Searching for the best lower bound from a fixed number of operators: 5 electrons in 5 orbitals of ON···H···H with H1 1.76 Å from N and 0.82 Å from H4

The reacting complex ON···H···H, with H1 1.76 Å from N and 0.82 Å from H4, in a straight line. It lies in the xy plane. Bond lengths in Å: N–O 1.20. We keep 5 electrons in 5 localized ROHF/6-31G* orbitals of the doublet, and freeze the other 12. Filled in the mean field: 1 = πz(N–O), 2 = σ(H1–H4). Half filled: 3 = π*(N–O). Empty: 4 = πz*(N–O), 5 = σ*(H1–H4).

Let a_p and b_p remove an up and a down electron from orbital p, and E_pq = a_p†a_q + b_p†b_q. Then H = Σ h_pq E_pq + ½ Σ (pq|rs) (E_pq E_rs − δ_qr E_ps) is defined by these rounded integrals, with h_pq = h_qp and (pq|rs) = (qp|rs) = (rs|pq). Any others are set to zero. That can drop small repulsion integrals, apart from their mean field, which we add to h. With that and the rounding, this H is only a model of the active space. Energies are in millihartree.
h11 = −2126, h22 = −1857, h33 = −1900, h44 = −1828, h55 = −1199, h14 = −34, h23 = −72, h25 = −124, h35 = 30
(11|11) = 602, (11|22) = 205, (11|33) = 490, (11|44) = 563, (11|55) = 220, (22|22) = 622, (22|33) = 251, (22|44) = 224, (22|55) = 610, (33|33) = 596, (33|44) = 553, (33|55) = 277, (44|44) = 619, (44|55) = 247, (55|55) = 639
(13|13) = 14, (14|14) = 176, (23|23) = 14, (25|25) = 163, (34|34) = 25, (35|35) = 21, (45|45) = 3
(11|14) = −74, (11|23) = 33, (11|25) = 31, (11|35) = −45, (22|14) = 27, (22|23) = −39, (22|25) = 16, (22|35) = 42, (33|14) = 59, (33|23) = 45, (33|25) = 40, (33|35) = −63, (44|14) = 34, (44|23) = 41, (44|25) = 37, (44|35) = −58, (55|14) = 35, (55|23) = −32, (55|25) = 23, (55|35) = 40
(13|15) = −2, (13|34) = 8, (13|45) = −2, (14|23) = 9, (14|25) = 8, (14|35) = −15, (15|34) = −2, (23|25) = 25, (23|35) = −13, (24|34) = 3, (25|35) = −18, (34|45) = −4

E₀ is the lowest energy of this finite-basis H for 5 electrons with total spin 1/2. ⟨H⟩ is linear in the moments γ_pq = ⟨E_pq⟩ and Γ(pq|rs) = ⟨E_pq E_rs⟩ − δ_qr γ_ps, the spin-free one- and two-electron reduced density matrices (RDMs). As H is real, we can take the state to be real, with γ_pq = γ_qp and Γ(pq|rs) = Γ(rs|pq) = Γ(qp|sr). Minimizing ⟨H⟩ over all values of the moments that meet a chosen set of necessary conditions is a semidefinite program, and gives a lower bound (the variational 2-RDM method, or bootstrap).

Our operators are the excitations E_pq, the triplet excitations M_pq = √6 b_p†a_q, the singlet pairs S_pq = b_q a_p + b_p a_q, the triplet pairs T_pq = √6 a_q a_p, the hole pairs S† and T†, and c_p = √2 a_p and c†. The square roots only clear fractions. Averaging a state over all directions of its spin leaves γ and Γ unchanged, so we always do so, for trial states too. Then γ and Γ determine the averages of our operators' products. Normal ordering gives
⟨E_pq†E_rs⟩ = δ_pr γ_qs + Γ(qp|rs)
⟨M_pq†M_rs⟩ = 3δ_pr γ_qs − Γ(qp|rs) − 2Γ(qs|rp)

The N-representability conditions that we impose are:
- Sum rules, two for the number of electrons and one for the total spin: Σ γ_pp = 5, Σ_r Γ(pq|rr) = 4γ_pq and Σ Γ(pq|qp) = −4.
- Box bounds: 0 ≤ γ_pp ≤ 2, 0 ≤ Γ(pp|qq) ≤ 4, and any other γ is within ±1 and Γ within ±2.
- ⟨A†A⟩ ≥ 0 for each single operator A above.
- The square O†O has ⟨O†O⟩ ≥ 0 for every real combination O of the operators in a chosen basis, so that their moment matrix ⟨A†B⟩ is positive semidefinite. It has a block for each type of operator, and the constant 1 counts as type E. Complete blocks give the P (S, T), Q (S†, T†) and G (E, M) conditions.

This H is small enough to diagonalize, so we do that first. To make a trial state, we take the main kets of the exact lowest state, and optimize and round their amplitudes. This trial state, which we don't normalize, gives an upper bound. In its kets, pq creates the singlet pair a_p†b_q† + a_q†b_p†, pp creates a_p†b_p†, and a lone p creates a_p†.
ψ = 100|11 22 3⟩ − 22|22 44 3⟩ − 11|11 55 3⟩ + 6|14 22 3⟩ + 4|22 34 1⟩ + 3|11 33 5⟩ + 2|11 23 5⟩ − 2|11 55 2⟩ + 2|44 55 3⟩ + |11 25 3⟩ + |14 22 5⟩
Its energy is U ≈ −6426.887, and its correlation energy, counted from its first ket, is 59. The orbitals hold 1.90, 1.97, 1.00, 0.10 and 0.03 electrons. By the gap we mean U minus the lower bound, and by a gain or loss a rise or fall of the lower bound. We also solve with complete blocks beforehand, and use that bound and E₀ to judge our progress and decide when to stop.

We start with the operators that come nearest to annihilating ψ, those whose ⟨A†A⟩ in ψ is under 0.5 times its average over all states with this number and spin:
Block E: all but the constant, E11, E22, E31, E32, E33, E41, E42, E43, E51, E52 and E53
Block M: all but M31, M32, M33, M41, M42, M43, M51, M52 and M53
Block S: all but S11, S12, S13, S22 and S23
Block S†: all but S34†, S35†, S44†, S45† and S55†
Block T: all but T12, T13 and T23
Block T†: all but T34†, T35† and T45†
Block c: c4, c5
Block c†: c1†, c2†
The bound is then −7485.

We may add 15 operators, and want the smallest gap. We first choose them greedily. At each step we look for single operators or small groups that would rule out the current minimizer, and shortlist them, mainly by cheap estimates that use ψ. We try each candidate by solving again, and keep the one that raises the bound most per operator. Those that we show or work through are picked afterwards: the winner, and a sample that favours large gains and violations. Choices are made before rounding, and ties or very near ties are broken arbitrarily. Gains, losses and computed bounds follow from the rounded gaps, so a very small gain or loss shows as zero. Moments, matrix entries, weights and other diagnostics are each rounded from unrounded values, so they can disagree in the last digits, or show as zero when small. Numbers are computed in floating point unless they are called proved. Proved bounds are rounded outwards, and the windows between them come from the printed numbers, as do percentages. By the minimizer we mean the optimal moments, taken near their analytic centre if they aren't unique.

The dual solution is a certificate: it writes ⟨H⟩ as the bound plus nonnegative terms, such as weighted squares. A term's slack is its value in ψ, so the slacks add up to the gap and show where the bound, or ψ, falls short. In a tight certificate, an operator's square can therefore have a large weight only if the operator nearly annihilates ψ. A certificate's split into squares isn't unique, so squares that we quote in different places can come from different splits.

Step 1. The gap is 1058. We try 47 candidates.
Terms with most slack, taking at most one from each block: 163(2 + Γ(25|25)) has 291; 176(2 + Γ(14|14)) has 279.
The off-diagonal moments that lower the minimizer's energy most, relative to ψ, are Γ(25|25) = −2 (−0.21 in ψ; coefficient 163 in ⟨H⟩, counting every term with this moment), Γ(14|14) = −2 (−0.42 in ψ; coefficient 176 in ⟨H⟩) and γ25 = 0.97 (0.00 in ψ; coefficient −248 in ⟨H⟩).
As a check, we then solve for each operator not yet in block E, with these gains: the constant → 17; E11 → 18; E22 → 19; E31 → 27; E32 → 146; E33 → 24; E41 → 377; E42 → 16; E43 → 47; E51 → 23; E52 → 376; E53 → 146.
And for each not yet in block M: M31 → 17; M32 → 67; M33 → 89; M41 → 269; M42 → 50; M43 → 75; M51 → 44; M52 → 342; M53 → 92.
And for each not yet in block S: S11 → 242; S12 → 4; S13 → 56; S22 → 399; S23 → 113.
And for each not yet in block S†: S34† → 34; S35† → 131; S44† → 291; S45† → 21; S55† → 373.
And for each not yet in block T: T12 → 5; T13 → 2; T23 → 7.
And for each not yet in block T†: T34† → 15; T35† → 11; T45† → 12.
And for each not yet in block c: c1 → 0; c2 → 1; c3 → 0.
And for each not yet in block c†: c3† → 0; c4† → 4; c5† → 0.
The best of these is also the best of our candidates. We keep S22, which takes a singlet pair from σ(H1–H4). To see why S55 and S22 go together, note that S55|11 55 3⟩ = S22|11 22 3⟩. These kets have amplitudes −11 and 100 in ψ, so they cancel in S55 + 0.11 S22. Its square averages to 0.0018 in ψ, against 0.048 for S55 alone. The new certificate has S22 in the square of S55 + 0.31 S35 + 0.25 S22 − 0.07 S25 + …, with weight 160, and its cross terms with S22 supply all of the coefficient 163 of Γ(25|25) in ⟨H⟩.

In tables, O combines the new operators, and perhaps some already in the basis, so that its square has a negative average at the minimizer.

Step 2. The gap is 659. We try 39 candidates, and show 6.
Slack in each block or other part of the certificate, leaving out any that rounds to zero: box bounds 600, E 7, M 6, S 23, S† 13, T 6, T† 4.
Terms with most slack: 176(2 + Γ(14|14)) has 279; 36(2 − Γ(25|35)) has 71; 30(2 − Γ(14|35)) has 59.
Off the diagonal, the energy is lowered most by Γ(14|14) = −2 (−0.42 in ψ; coefficient 176 in ⟨H⟩), Γ(22|35) = −2 (0.00 in ψ; coefficient 84 in ⟨H⟩), Γ(14|33) = −1.22 (0.06 in ψ; coefficient 118 in ⟨H⟩) and Γ(14|22) = −1.89 (0.12 in ψ; coefficient 54 in ⟨H⟩).
The minimizer has Γ(14|35) = 2 (0.02 in ψ; coefficient −30 in ⟨H⟩), Γ(23|35) = 2 (0.03 in ψ; coefficient −26 in ⟨H⟩), γ33 = 0.92, γ44 = 0.13, Γ(14|32) = 0.00, Γ(14|41) = −0.10, Γ(23|32) = −0.91 and Γ(35|53) = 0.05. For O = E53 − 0.8 E14 − 0.8 E23,
⟨O†O⟩ = [γ33 + Γ(35|53)] + 0.64[γ44 + Γ(14|41)] + 0.64[γ33 + Γ(23|32)] − 1.6Γ(14|35) − 1.6Γ(23|35) + 1.28Γ(14|32) = 0.97 + 0.02 + 0.01 − 3.20 − 3.20 + 0.00 = −5.40, against 1.0 in ψ.
Adding E53 would constrain Γ(25|35), Γ(14|35) and Γ(23|35), whose box-bound terms have slack 71 + 59 + 51 = 181. It gains 166.
Other candidates:
add | O | ⟨O†O⟩ | in ψ | gain
E41 | E14 + E23 + E41 | −6.1 | 1.2 | 392
M53 | M14 + 0.8 M53 | −7.9 | 2.2 | 102
S23 | S44 + 0.9 S23 | −6.4 | 1.0 | 128
S55† | S23† − 0.6 S55† | −3.3 | 1.4 | 81
c1 | c4 + 0.4 c1 | −0.36 | 0.45 | 2
We keep E41, which moves an electron from πz(N–O) to πz*(N–O). Note that E14|22 44 3⟩ = E41|11 22 3⟩. These kets have amplitudes −22 and 100 in ψ, so they cancel in E14 + 0.22 E41. Its square averages to 0.0069 in ψ, against 0.10 for E14 alone. The new certificate has E41 in the square of E14 + 0.51 E41 − 0.17 E35 − 0.12 E55 + …, with weight 171, and its cross terms with E41 supply all of the coefficient 176 of Γ(14|14) in ⟨H⟩.

Steps 3 to 11, showing only what we keep:
step | gap | add | O | ⟨O†O⟩ | in ψ | gain
3 | 266.6 | S23 | S44 + 0.9 S23 | −6.4 | 1.0 | 123.8
4 | 142.8 | S13 | S45 − 0.9 S13 | −4.4 | 0.76 | 45.3
5 | 97.5 | S11 | S35 − 0.7 S11 | −3.5 | 1.9 | 30.1
6 | 67.4 | E11, E22, E33 | E33 + 0.9 E14 − 0.9 E22 + 0.3 E11 | −1.1 | 0.17 | 43.4
7 | 24.00 | S44† | S11† + 0.3 S44† | −0.22 | 0.025 | 6.51
8 | 17.49 | E32 | E14 − E35 + 0.4 E32 + 0.3 E41 | −0.15 | 0.16 | 2.95
9 | 14.54 | E52 | E25 + 0.1 E52 + 0.07 E41 | −0.017 | 0.011 | 2.94
10 | 11.60 | E53 | E23 − 0.2 E53 | −0.030 | 0.041 | 2.36
11 | 9.24 | M33, M52 | M25 + 0.1 M33 − 0.1 M52 | −0.056 | 0.024 | 3.18

With 14 operators added, the bound is −6432.95 and the gap is 6.06. We stop here, because the gap is already small enough. From now on we allow only 14 operators, instead of 15.

Later choices can make earlier ones redundant, so we next try swaps. We take out each of the added operators in turn, try up to 20 likely others in its place, and list the best of them. For up to seven rounds we make the best swap, unless it gains very little. After the first round, a table may show only the best swap and a random sample of the others.

Swap 1. The gap is 6.06.
Slack by part: E 1.4, M 1.8, S 2.4, S† 0.2, T 0.1, T† 0.2.
take out | gap without it | put in | gap then
E11 | 24.21 | 1 | 6.06
E22 | 29.03 | 1 | 6.06
E32 | 9.23 | M32 | 7.92
E33 | 23.18 | 1 | 6.06
E41 | 16.56 | M41 | 14.95
E52 | 9.53 | M41 | 8.33
E53 | 8.38 | M41 | 7.37
M33 | 8.36 | E43 | 7.23
M52 | 8.11 | M41 | 7.06
S11 | 14.52 | S35† | 6.51
S13 | 17.88 | M41 | 5.14
S22 | 6.21 | M41 | 5.00
S23 | 6.62 | M41 | 5.34
S44† | 13.63 | M41 | 6.34
Without S22, the minimizer has Γ(13|34) = −0.26 (−0.10 in ψ; coefficient 16 in ⟨H⟩) and Γ(11|44) = 0.017 (0.005 in ψ). For A = M14, B = M41 and C = M33,
⟨A†A⟩ = 3γ44 − 2Γ(11|44) − Γ(14|41) = 0.299
⟨A†B⟩ = −3Γ(14|14) = 1.29, ⟨B†B⟩ = 3γ11 − 2Γ(11|44) − Γ(14|41) = 5.66
⟨A†C⟩ = −2Γ(13|34) − Γ(14|33) = 0.46, ⟨B†C⟩ = −2Γ(13|34) − Γ(14|33) = 0.46, ⟨C†C⟩ = 3γ33 − 3Γ(33|33) = 2.97
So O = A − 0.2B − 0.1C has ⟨O†O⟩ = −0.035, against 0.015 in ψ.
We swap S22 for M41.

Swap 2. The gap is 5.00.
Terms with most slack: the square of M25 + 0.41 M55 + 0.38 M22 − 0.28 M14 + … with weight 73 has 1.1; the square of E25 + 0.66 E14 − 0.22 E35 + 0.16 E41 + … with weight 179 has 0.9; the square of S34 − 0.62 S45 + 0.14 S13 + 0.11 S24 + … with weight 14 has 0.8.
take out | gap without it | put in | gap then
E22 | 107.0 | 1 | 5.00
E41 | 15.24 | M32 | 14.84
M33 | 8.86 | E43 | 7.72
S11 | 13.33 | S35† | 5.34
S13 | 5.36 | M32 | 4.98
Without S13, the minimizer has Γ(25|25) = −0.234 (−0.214 in ψ; coefficient 163 in ⟨H⟩). For A = M25, B = M52, C = M32 and D = M33,
⟨A†A⟩ = 3γ55 − 2Γ(22|55) − Γ(25|52) = 0.0882
⟨A†B⟩ = −3Γ(25|25) = 0.703, ⟨B†B⟩ = 3γ22 − 2Γ(22|55) − Γ(25|52) = 5.90
⟨A†C⟩ = −3Γ(23|25) = 0.127, ⟨B†C⟩ = −2Γ(22|35) − Γ(23|52) = −0.04, ⟨C†C⟩ = 3γ22 − 2Γ(22|33) − Γ(23|32) = 2.96
⟨A†D⟩ = −2Γ(23|35) − Γ(25|33) = −0.120, ⟨B†D⟩ = −2Γ(23|35) − Γ(25|33) = −0.12, ⟨C†D⟩ = 3γ23 − 3Γ(23|33) = 0.05, ⟨D†D⟩ = 3γ33 − 3Γ(33|33) = 2.96
So O = A − 0.12B − 0.05C + 0.04D has ⟨O†O⟩ = −0.0053, against 0.0054 in ψ.
We swap S13 for M32.

Swap 3. The gap is 4.98.
take out | gap without it | put in | gap then
E22 | 108.5 | 1 | 4.98
E32 | 7.28 | T34† | 6.81
E52 | 8.38 | M53 | 7.31
E53 | 8.06 | S13 | 7.22
S23 | 5.31 | E43 | 4.89
Without S23, the minimizer has Γ(24|34) = −0.128 (0.00 in ψ; coefficient 6 in ⟨H⟩), Γ(24|42) = −0.113 (−0.096 in ψ; coefficient 0 in ⟨H⟩), γ33 = 0.989, γ44 = 0.118, Γ(13|31) = −0.94, Γ(13|34) = −0.17, Γ(13|42) = 0.005 and Γ(34|43) = −0.10. For O = E24 + 0.5 E13 + 0.2 E43,
⟨O†O⟩ = [γ44 + Γ(24|42)] + 0.25[γ33 + Γ(13|31)] + 0.04[γ33 + Γ(34|43)] + Γ(13|42) + 0.4Γ(24|34) + 0.2Γ(13|34) = 0.005 + 0.012 + 0.036 + 0.005 − 0.051 − 0.034 = −0.027, against 0.033 in ψ.
We swap S23 for E43.

Swap 4. The gap is 4.89.
Off the diagonal, the energy is lowered most by Γ(25|25) = −0.234 (−0.214 in ψ; coefficient 163 in ⟨H⟩), Γ(14|41) = −0.012 (0.001 in ψ; coefficient 176 in ⟨H⟩), Γ(35|44) = 0.020 (0.001 in ψ; coefficient −116 in ⟨H⟩) and γ23 = 0.018 (0.003 in ψ; coefficient −144 in ⟨H⟩).
take out | gap without it | put in | gap then
E11 | 58.4 | 1 | 4.89
E22 | 111.4 | 1 | 4.89
E32 | 7.10 | T34† | 6.72
E33 | 41.1 | 1 | 4.89
E41 | 15.49 | S13 | 14.91
E43 | 5.31 | S23 | 4.98
E52 | 8.20 | M53 | 7.30
E53 | 7.92 | S13 | 7.27
M32 | 5.35 | S23 | 5.10
M33 | 8.33 | S13 | 7.69
M41 | 6.34 | S13 | 5.39
M52 | 17.58 | S22 | 7.64
S11 | 12.98 | S35† | 5.00
S44† | 6.31 | S55† | 5.98
These swaps would gain very little, if anything, so we stop.

A greedy search favours the blocks that it has already opened. So for each block that lacks more than 5 operators at the start, we also try filling it first, and using the others only once it stops gaining. In both stages we undo any last steps that gain little per operator. These are the operators picked, with the gap after each:
Block E first: E41 → 681; E52 → 343; E43 → 298.8; E22, E33 and E53 → 128.7; the constant → 59.0; E31 → 50.7; E32 → 44.5; S44† → 22.03; M52 → 8.98; M33 → 6.63; M41 → 5.70; M32 → 5.23.
Block M first: M52 → 716; M41 → 452; M43 → 363; M42 → 309; M33 → 273.5; M32 → 253.1; M53 → 241.7; M31 → 230.9; S22 → 103.9; E41 → 74.8; E11 and E22 → 35.5; the constant → 10.96; E52 → 9.37.
We also try a beam search, with a tighter shortlist. It extends each basis by only its most promising candidates, and keeps the best four such bases of each size, counting those with equal gaps as one. It picks these, with the gap after each: E41 → 681; S55† → 291.5; S35† → 146.0; S13 → 97.4; S44† → 62.6; E22 → 52.3; the constant → 26.66; E52 → 20.74; E32 → 15.69; E11 → 11.75; E53 → 9.89; M33, M41 and M52 → 4.98.

We can also work downwards, by completing blocks and then repeatedly dropping the new operators that the certificate needs least, until few enough are left:
blocks completed | new operators | gap with them all | left after pruning | gap
all | 43 | 3.89 | 1, E22, E32, E41, E52, E53, M33, M41, M52, S11, S13, S35†, S44†, S55† | 7.01

The best choice that we kept is E11, E22, E32, E33, E41, E43, E52, E53, M32, M33, M41, M52, S11 and S44†, with a gap of 4.89 against the greedy 6.06. It has 11 operators in common with the greedy choice.

Completing every block, which gives all of P, Q and G, would leave a gap of 3.89. Adding the T1 and T2 conditions as well, ⟨O†O + OO†⟩ ≥ 0 for every cubic O, would leave 0.739.

The sum-of-squares certificate for the conditions that we chose, rounded to rational numbers and verified in exact arithmetic, proves E₀ ≥ −6431.78. These are some of its main squares:
weight | operator | slack
281 | E25 + 0.12 E52 − 0.12 E35 + 0.06 E23 + … | 0.30
157 | E14 + 0.23 E41 + 0.09 E33 − 0.09 E35 + … | 0.59
139 | E55 + 0.99 E22 − 0.74 E44 − 0.69 E11 + … | 0.19
132 | M25 − 0.12 M52 − 0.11 M35 + 0.08 M22 + … | 0.58
55 | M14 − 0.22 M41 + 0.21 M11 + 0.08 M44 + … | 0.32
18 | S11† + 0.24 S44† + 0.2 S33† + 0.18 S23† + … | 0.03
Note that E25|11 55 3⟩ = E52|11 22 3⟩. These kets have amplitudes −11 and 100 in ψ, so they cancel in E25 + 0.11 E52. Its square averages to 0.0014 in ψ, against 0.025 for E25 alone.
The sum E22 + E55 counts the electrons in σ(H1–H4) and σ*(H1–H4) together, and that number fluctuates much less than its parts: its variance is 0.0014 in ψ, against 0.049 for E55 alone.
Note that M25|11 55 3⟩ = −M52|11 22 3⟩. These kets have amplitudes −11 and 100 in ψ, so they cancel in M25 − 0.11 M52. Its square averages to 0.0053 in ψ, against 0.075 for M25 alone.

With the trial state, we have proved −6431.78 ≤ E₀ ≤ −6426.88, a window of 4.90, or 8.3% of ψ's correlation energy. Our earlier diagonalization gave E₀ ≈ −6427.47, so the lower bound is off by 4.31 and the upper by 0.59.